The 3sσ level of BeLi⁶⁺ at R = 0.8 bohr

An electron in ℝ³ has H = −½Δ − 4/r_A − 3/r_B in atomic units, with A and B fixed 0.8 apart. In ξ = (r_A+r_B)/0.8 and η = (r_B−r_A)/0.8, 3sσ has axial angular momentum m = 0, 2 nodes in ξ and no node in η. We enclose the 3sσ eigenvalue E.

Bounds are rounded outwards (lower ones down, upper ones up). Gaps and percentages come from the printed numbers, unless stated otherwise.

At R = 0 the level is the 3s state of charge 7, at −49/18. At large R, 3sσ becomes A's n = 3 parabolic state with n₁ = 2, n₂ = 0, at −8/9.

With E = −(25/8)p², 2r_Ar_B(H−E) splits into
X = −∂(ξ²−1)∂ + p²(ξ²−1) − 5.6ξ on ξ > 1 and Y = −∂(1−η²)∂ + p²(1−η²) − 0.8η on |η| < 1.
Let α be X's third eigenvalue, and β Y's lowest. Both grow with p, and they cancel at the p of 3sσ. So any p and λ with α ≥ λ ≥ −β prove E ≥ −(25/8)p², and the reverse inequalities prove the reverse.

For a lower bound take p = 0.812 and λ = −0.3, and put ν = 5.6/2p = 100/29 and x = 1.624(ξ−1). Expand in Laguerre functions, f = e^(−x/2) Σ cₖLₖ(x). X is the diagonal 3.248(k+1/2) − ν(ν−1) − 5.6, plus D†D with D = x d/dx + x/2 − 71/29. D†D is a sum of squares that link neighbouring k. Dropping the squares that reach k ≥ 4 can only lower X + 0.3. It leaves a diagonal tail ≥ 0.873 and this form, exact in the proof and rounded here:
−12.12c₀² − 8.870c₁² − 5.622c₂² − 2.374c₃² + (2.448c₀ + c₁)² + (1.448c₁ + 2c₂)² + (0.4483c₂ + 3c₃)².
Gaussian elimination, here and below on the exact form, gives the pivots −6.12 (c₀), −4.79 (c₁), 0.329 (c₂), 1.12 (c₃). Each negative one counts an eigenvalue under λ, and with 2 negative pivots, α ≥ −0.3.

On series Σ (2l+1)uₗPₗ(η) of Legendre polynomials, Y − 0.3 has the form Σ [(2l+1)(l²+l−1.1)uₗ² + 0.8(l+1)(uₗ−uₗ₊₁)² + 0.659344(l+1)(l+2)(uₗ−uₗ₊₂)²/(2l+3)]. Dropping the squares that reach l ≥ 4 leaves a tail ≥ 18.9 and this symmetric 4×4 band matrix:
l | diagonal | to l+1 | to l+2 | pivot
0 | 0.1396 | −0.8 | −0.4396 | 0.140
1 | 5.891 | −1.6 | −0.7912 | 1.31
2 | 28.94 | −2.4 | – | 14.6
3 | 79.49 | – | – | 77.4
With no negative pivot, β ≥ 0.3 and E ≥ −(25/8)(0.812)² ≥ −2.061.

For an upper bound keep every square, but set the coefficients with k ≥ 4 or l ≥ 4 to zero, which can only raise α and β. At p = 0.807, λ = −0.35 and ν = 2800/807, X + 0.35 gives
−12.20c₀² − 8.977c₁² − 5.749c₂² − 2.521c₃² + (2.470c₀ + c₁)² + (1.470c₁ + 2c₂)² + (0.4696c₂ + 3c₃)² + (−0.5304c₃)²,
with pivots −6.11 (c₀), −4.82 (c₁), 0.265 (c₂), −0.732 (c₃), so α < −0.35. Y − 0.35 gives Σ [(2l+1)(l²+l−1.15)uₗ² + 0.8(l+1)(uₗ−uₗ₊₁)² + 0.651249(l+1)(l+2)(uₗ−uₗ₊₂)²/(2l+3)], which is about −0.16 at (u₀, u₁, u₂, u₃) = (5, 1, 0, 0). So β < 0.35 and E < −2.035.

Keeping N Laguerre and L Legendre terms, and tuning p, gives these bounds on E. The spreads are the distances between the two bounds on α, and on β, at the true p.
N | L | α spread | β spread | lower | upper | gap/(−E) | time
0 | 0 | – | – | −3.56 | none | – | 5 ms
4 | 2 | 0.008 | 0.5 | −2.15 | −2.04 | 5.4% | 6 ms
4 | 4 | 0.008 | 0.0006 | −2.0495 | −2.0475 | 0.098% | 6 ms
5 | 4 | 0.001 | 0.0006 | −2.04934 | −2.04899 | 0.017% | 7 ms
6 | 6 | 0.0002 | 5×10⁻⁸ | −2.049182 | −2.049145 | 0.0018% | 6 ms
8 | 6 | 9×10⁻⁶ | 5×10⁻⁸ | −2.0491728 | −2.0491709 | 9.3×10⁻⁵% | 6 ms
10 | 6 | 6×10⁻⁷ | 5×10⁻⁸ | −2.04917220 | −2.04917204 | 7.8×10⁻⁶% | 6 ms
The first row, with no squares, solves 10p + 2.8/p − 7.84/p² = 6.4. With long cuts but one whole group of squares omitted, the bound is −3.16 without D†D (54% too low), −2.20 without 0.8(1−η) (7.4% too low) and −2.142 without p²(1−η²) (4.5% too low).

Uncertified, the eigenfunctions of X and Y for 3sσ have ⟨ξ⟩ = 3.085, ⟨ξ²⟩ = 15.34, ⟨η⟩ = 0.281 and ⟨η²⟩ = 0.378. So ⟨1/r_A⟩ = (5/2)(3.085 + 0.281)/(15.34 − 0.378) = 0.562, ⟨1/r_B⟩ = (5/2)(3.085 − 0.281)/(15.34 − 0.378) = 0.469. Their unrounded values give ⟨−½Δ⟩ = 1.61 and, by the virial theorem, dE/dR = 0.55.

Changing the number of η nodes from 0, cuts that reach a gap of 0.01% before rounding give:
level | ξ, η nodes | p | N | L | E
3sσ | 2, 0 | 0.81 | 6 | 4 | [−2.0493, −2.0491]
4pσ | 2, 1 | 0.73 | 5 | 5 | [−1.6530, −1.6529]
5dσ | 2, 2 | 0.58 | 8 | 5 | [−1.0564, −1.0562]
6fσ | 2, 3 | 0.47 | 12 | 6 | [−0.69258, −0.69257]
7gσ | 2, 4 | 0.40 | 17 | 7 | [−0.50325, −0.50324]